Consistent marginals for the spin-(½, 3/2) Heisenberg two-leg ladder with a field along z

Each cell n ∈ ℤ has spins aₙ and bₙ of lengths ½ and 3/2 (ħ = 1), and

H = Σₙ [aₙ·aₙ₊₁ + bₙ·bₙ₊₁ − aₙ·bₙ − 0.5 (aᶻₙ + bᶻₙ)].

Bound the ground-state energy per cell, e, by requiring a cluster's density matrix to look translation invariant.

Gaps and percentages come from the printed, rounded numbers, unless stated otherwise.

On the consecutive sites b₁, a₂, b₂, a₃, b₃ (written b₁…b₃), sharing each term equally among its copies gives

K = a₂·a₃ + (1/2) (b₁·b₂ + b₂·b₃) − (1/2) (a₂·b₂ + a₃·b₃) − (1/4) (aᶻ₂ + aᶻ₃) − (1/6) (bᶻ₁ + bᶻ₂ + bᶻ₃),

whose translates add up to H. The lowest sectors of K begin at −4.070 for total Sᶻ = −½ (46 states), −4.240 for ½ (46) and −4.409 for 3/2 (38). So e ≥ −4.409 (bounds are verified and rounded outwards). Averaged over translations, the true state has the same reduced density matrix (marginal) on b₁a₂b₂ and b₂a₃b₃, and minimizing ⟨K⟩ under that condition raises the bound to −4.161. To see what matters, each row below requires one more operator to have the same mean on all its copies in the cluster. Each was picked for its gain and simplicity, from up to 13 tried at that step. Any last rows that gained almost nothing are left out.

operator | copies' means in the previous optimal density matrix | e ≥ | part of the full gain so far | lost if only this row is dropped (from unrounded values)
bᶻₙ | 1.17, −0.89, 1.16 | −4.191 | 88% | 65%
aₙ·bₙ | 0.612, 0.638 | −4.183 | 91% | 3%
(bᶻₙ)² | 0.73, 1.02, 0.73 | −4.176 | 94% | 3%

The multipliers of these conditions add terms that cancel between translates. Rounded, they give the certificate

K′ = a₂·a₃ + 0.5 b₁·b₂ + 0.5 b₂·b₃ − 1.05 a₂·b₂ + 0.05 a₃·b₃ − 0.25 aᶻ₂ − 0.25 aᶻ₃ − 0.1 bᶻ₁ − 0.29 bᶻ₂ − 0.11 bᶻ₃ − 0.01 (bᶻ₁)² + 0.02 (bᶻ₂)² − 0.01 (bᶻ₃)².

The lowest sectors of K′ begin at −4.17623 for total Sᶻ = −½, −4.17703 for ½ and −4.175 for 3/2. So e ≥ −4.178. The last row's −4.176 uses the multipliers before rounding, and the full −4.161 uses all the conditions, in separate certificates.

On a₁…b₃, equal shares give −4.381, and equal marginals on a₁…b₂ and a₂…b₃ give −4.013.

operator | copies' means in the previous optimal density matrix | e ≥ | part of the full gain so far | lost if only this row is dropped (from unrounded values)
bᶻₙ | 1.22, −0.97, 1.22 | −4.096 | 77% | 26%
(bᶻₙ)² | 0.80, 1.03, 0.80 | −4.087 | 80% | 2%
aₙ·bₙ | 0.669, 0.625, 0.669 | −4.078 | 82% | 12%
aᶻₙ | 0.16, −0.002, 0.16 | −4.062 | 87% | 3%
{aₙ₊₁·bₙ, bₙ·bₙ₊₁} (anticommutator) | 4.50, 3.57 | −4.050 | 90% | 2%
{aₙ·bₙ₊₁, bₙ₊₁·bₙ} (anticommutator) | 3.54, 4.53 | −4.039 | 93% | 3%
bᶻₙaᶻₙ₊₁ | −0.174, −0.115 | −4.037 | 93% | 0.6%

Rounded, the multipliers of these conditions give

K″ = 0.5 a₁·a₂ + 0.5 a₂·a₃ + 0.5 b₁·b₂ + 0.5 b₂·b₃ + 0.16 a₁·b₁ − 1.34 a₂·b₂ + 0.18 a₃·b₃ − 0.11 aᶻ₁ − 0.28 aᶻ₂ − 0.11 aᶻ₃ − 0.11 bᶻ₁ − 0.28 bᶻ₂ − 0.11 bᶻ₃ − 0.02 (bᶻ₁)² + 0.03 (bᶻ₂)² − 0.01 (bᶻ₃)² + 0.02 {a₂·b₁, b₁·b₂} − 0.02 {a₃·b₂, b₂·b₃} − 0.02 {a₁·b₂, b₂·b₁} + 0.02 {a₂·b₃, b₃·b₂} − 0.06 bᶻ₁aᶻ₂ + 0.06 bᶻ₂aᶻ₃.

The lowest sectors of K″ begin at −4.038 for total Sᶻ = −1, −4.035 for 0, −4.039 for 1 and −4.0411 for 2. So e ≥ −4.042. The last row's −4.037 uses the multipliers before rounding, and the full −4.013 uses all the conditions, in separate certificates.

Matrix-product states of bond dimension χ give e ≤ −3.692 (χ = 2), −3.802 (χ = 4), −3.852 (χ = 8), −3.864 (χ = 16) and −3.866 (χ = 32). The best product state found has −3.307, so the correlation energy is about 0.559. The table's three lower bounds impose no condition, equal means for the terms of H, and equal marginals. The gap from the third to −3.866 is given relative to the correlation energy.

best cluster tried of each length | states | no condition | terms of H | marginals | gap | time
a₁…b₂ | 64 | −4.832 | −4.832 | −4.832 | 173% | 0.3 s
b₁…b₃ | 256 | −4.409 | −4.182 | −4.161 | 53% | 0.2 s
a₁…b₃ | 512 | −4.381 | −4.069 | −4.013 | 26% | 0.4 s
a₁…a₄ | 1024 | −4.298 | −4.068 | −4.000 | 24% | 3 s

Hence −4.000 ≤ e ≤ −3.866. The lower bound comes from the marginals on a₁…a₄, by a separate certificate that is not printed. On a₁…a₄, operators outside H close 34% of the gap left at −4.068.

uncertified mean | optimum on 5 spins | on 7 | trial state
aₙ·aₙ₊₁ | −0.565 | −0.399 | −0.362
bₙ·bₙ₊₁ | −2.946 | −2.887 | −2.746
aₙ·bₙ | 0.618 | 0.675 | 0.685
aᶻₙ | 0.023 | 0.030 | 0.060
bᶻₙ | 0.042 | 0.048 | 0.088
(bᶻₙ)² | 1.202 | 1.154 | 1.040

The optimum has entropy 1.98 bits on b₁…b₃ but 2.89 on b₁a₂b₂, a drop that no translation-invariant state can have. On a₁…a₄ the drop is 0.66 bits.

With coefficient g on O = aᶻₙ + bᶻₙ, equal marginals within a₁…b₃ and freshly optimized trial states with χ ≤ 16 give:

g | e ≥ | e ≤ | product state | gap | ⟨O⟩ at the optimum | in the trial state
−0.25 | −3.998 | −3.837 | −3.264 | 28% | 0.035 | 0.068
−0.5 | −4.013 | −3.864 | −3.307 | 27% | 0.096 | 0.150
−0.75 | −4.052 | −3.912 | −3.378 | 26% | 0.220 | 0.241
−1 | −4.122 | −3.985 | −3.476 | 27% | 0.333 | 0.337
−1.5 | −4.344 | −4.204 | −3.756 | 31% | 0.553 | 0.541